Ising model on the edge-centred cubic lattice: how to share the energy among clusters

The infinite edge-centred cubic lattice consists of the integer points (x, y, z) with no odd coordinate (type A) or one (type B), with metric R² = x² + y² + z². Each site has a spin σ = ±1, and H = Σ J σᵢσⱼ − Σ h σᵢ, counting each pair once, with couplings labelled by symmetry class.

class | R² | example | pairs per site
1 | 1 | (0,0,0) to (1,0,0), A–B | 3/2
2 | 2 | (1,0,0) to (0,1,0), B–B | 3

Bound the ground-state energy per site, E₀, for (J₁, J₂, h) = (3, 1, 3), (5, 3, 3) and (4, 3, 9).

With spatial averages M = ⟨σ⟩ and C = ⟨σᵢσⱼ⟩, the energy per site is E = (3/2)J₁C₁ + 3J₂C₂ − (1/4)hM_A − (3/4)hM_B. If a cluster's energy ε averages to E over its symmetry images, then E₀ ≥ min ε. Equal shares divide each coefficient by the number of such terms in the cluster. Optimized shares, from a linear program, move weight between terms that are congruent under the lattice's symmetries. Consistent marginals also allow differences of congruent products that are not in H, which average to zero too. Every bound is checked exactly on all states. The clusters need not be nested, and a site's letter also stands for its value.

sites | cluster | terms in M_A, M_B, C₁, C₂ | states up to symmetry
7 | a (0,0,−1), b (0,−1,0), c (−1,0,0), d (0,0,0), e (1,0,0), f (0,1,0), g (0,0,1) | 1, 6, 6, 12 | 20
10 | a (0,0,−1), b (2,0,−1), c (0,−1,0), d (2,−1,0), e (0,0,0), f (2,0,0), g (0,1,0), k (2,1,0), l (0,0,1), m (2,0,1) | 2, 8, 8, 8 | 123
11 | a (0,0,−1), b (2,0,−1), c (0,−1,0), d (2,−1,0), e (0,0,0), f (1,0,0), g (2,0,0), k (0,1,0), l (2,1,0), m (0,0,1), o (2,0,1) | 2, 9, 10, 16 | 246
13 | a (0,0,−1), b (2,0,−1), c (0,−1,0), d (2,−1,0), e (−1,0,0), f (0,0,0), g (1,0,0), k (2,0,0), l (3,0,0), m (0,1,0), o (2,1,0), p (0,0,1), r (2,0,1) | 2, 11, 12, 24 | 932

The 7-site cluster can be checked by hand. The table below lists its states up to symmetry, with their sums of the terms in M_A, M_B, C₁, C₂, and their energies.
For (3, 1, 3), equal shares for (M_A, M_B, C₁, C₂) are (−3/4, −3/8, 3/4, 1/4), which gives ε₁ ≥ −3.
For (5, 3, 3), equal shares are (−3/4, −3/8, 5/4, 3/4), which gives ε₂ ≥ −11/2.
For (4, 3, 9), equal shares are (−9/4, −9/8, 1, 3/4), which gives ε₃ ≥ −11/2.

abcdefg | sums of its terms | 8ε₁ | 8ε₂ | 8ε₃
+++++++ | 1, 6, 6, 12 | 36 | 108 | 48
++++++− | 1, 4, 4, 4 | 14 | 46 | 2
+++++−− | 1, 2, 2, 0 | 0 | 8 | −20
++++−−− | 1, 0, 0, 0 | −6 | −6 | −18
+++−+++ | −1, 6, −6, 12 | −24 | 0 | −12
+++−++− | −1, 4, −4, 4 | −22 | −22 | −26
+++−+−− | −1, 2, −2, 0 | −12 | −20 | −16
+++−−−− | −1, 0, 0, 0 | 6 | 6 | 18
++−+−++ | 1, 2, 2, −4 | −8 | −16 | −44
++−+−+− | 1, 0, 0, −4 | −14 | −30 | −42
++−+−−− | 1, −2, −2, 0 | −12 | −20 | −16
++−−−++ | −1, 2, −2, −4 | −20 | −44 | −40
++−−−+− | −1, 0, 0, −4 | −2 | −18 | −6
++−−−−− | −1, −2, 2, 0 | 24 | 32 | 52
+−−+−−+ | 1, −2, −2, −4 | −20 | −44 | −40
+−−+−−− | 1, −4, −4, 4 | −10 | −10 | 10
+−−−−−+ | −1, −2, 2, −4 | 16 | 8 | 28
+−−−−−− | −1, −4, 4, 4 | 50 | 82 | 110
−−−+−−− | 1, −6, −6, 12 | 0 | 24 | 60
−−−−−−− | −1, −6, 6, 12 | 84 | 156 | 192

For (3, 1, 3), take σ = −1 on type A and σ = +1 on type B. Its moments (M_A, M_B, C₁, C₂) are (−1, 1, −1, 1), so E₀ ≤ −3. The table gives a lowest state of each cluster under equal shares, and its lower bounds. Gaps, in brackets, are relative to the ordering energy (a uniformly random configuration’s energy minus this one’s), 3. Consistent marginals gain nothing over optimized shares on these clusters. An entry “same” repeats the bound to its left.

sites | lowest state | equal | optimized
7 | +++−+++ | −3 | same
10 | ++−−++−−++ | −15/4 (25%) | same
11 | ++++−−−++++ | −37/10 (23%) | −3
13 | +++++−−−+++++ | −34/11 (3.0%) | −3

So E₀ = −3. On 11 sites equal shares pick ++++−−−++++, which, averaged over the cluster's symmetries, gives ⟨ef⟩ = 1 but ⟨ae⟩ = −1, although these are congruent.

For (5, 3, 3), take σ = −1 only where y + z ≡ 0 mod 2 (4-site cell). Its moments are (−1, 1/3, −1/3, −1/3), so E₀ ≤ −11/2. Gaps, in brackets, are relative to the ordering energy, 11/2. Consistent marginals gain nothing over optimized shares on these clusters.

sites | lowest state | equal | optimized
7 | ++−−−++ | −11/2 | same
10 | ++−−++−−++ | −39/4 (77%) | same
11 | ++−−+−+−−++ | −13/2 (18%) | −11/2
13 | ++++−−−−−++++ | −127/22 (5.0%) | −11/2

So E₀ = −11/2. On 11 sites equal shares pick ++−−+−+−−++, which gives ⟨af⟩ = 0 but ⟨ac⟩ = −1.

For (4, 3, 9), take σ = −1 only where x ≡ 1 mod 2 (4-site cell). Its moments are (1, 1/3, 1/3, −1/3), so E₀ ≤ −11/2. Gaps, in brackets, are relative to the ordering energy, 11/2. Consistent marginals gain nothing over optimized shares on these clusters.

sites | lowest state | equal | optimized
7 | ++−+−++ | −11/2 | same
10 | ++−−++−−++ | −45/4 (105%) | same
11 | ++−−+−+−−++ | −36/5 (31%) | −11/2
13 | ++++−+−+−++++ | −139/22 (15%) | −11/2

So E₀ = −11/2.

The linear programs for the two largest clusters took 0.1 s on 11 sites and 0.4 s on 13 sites.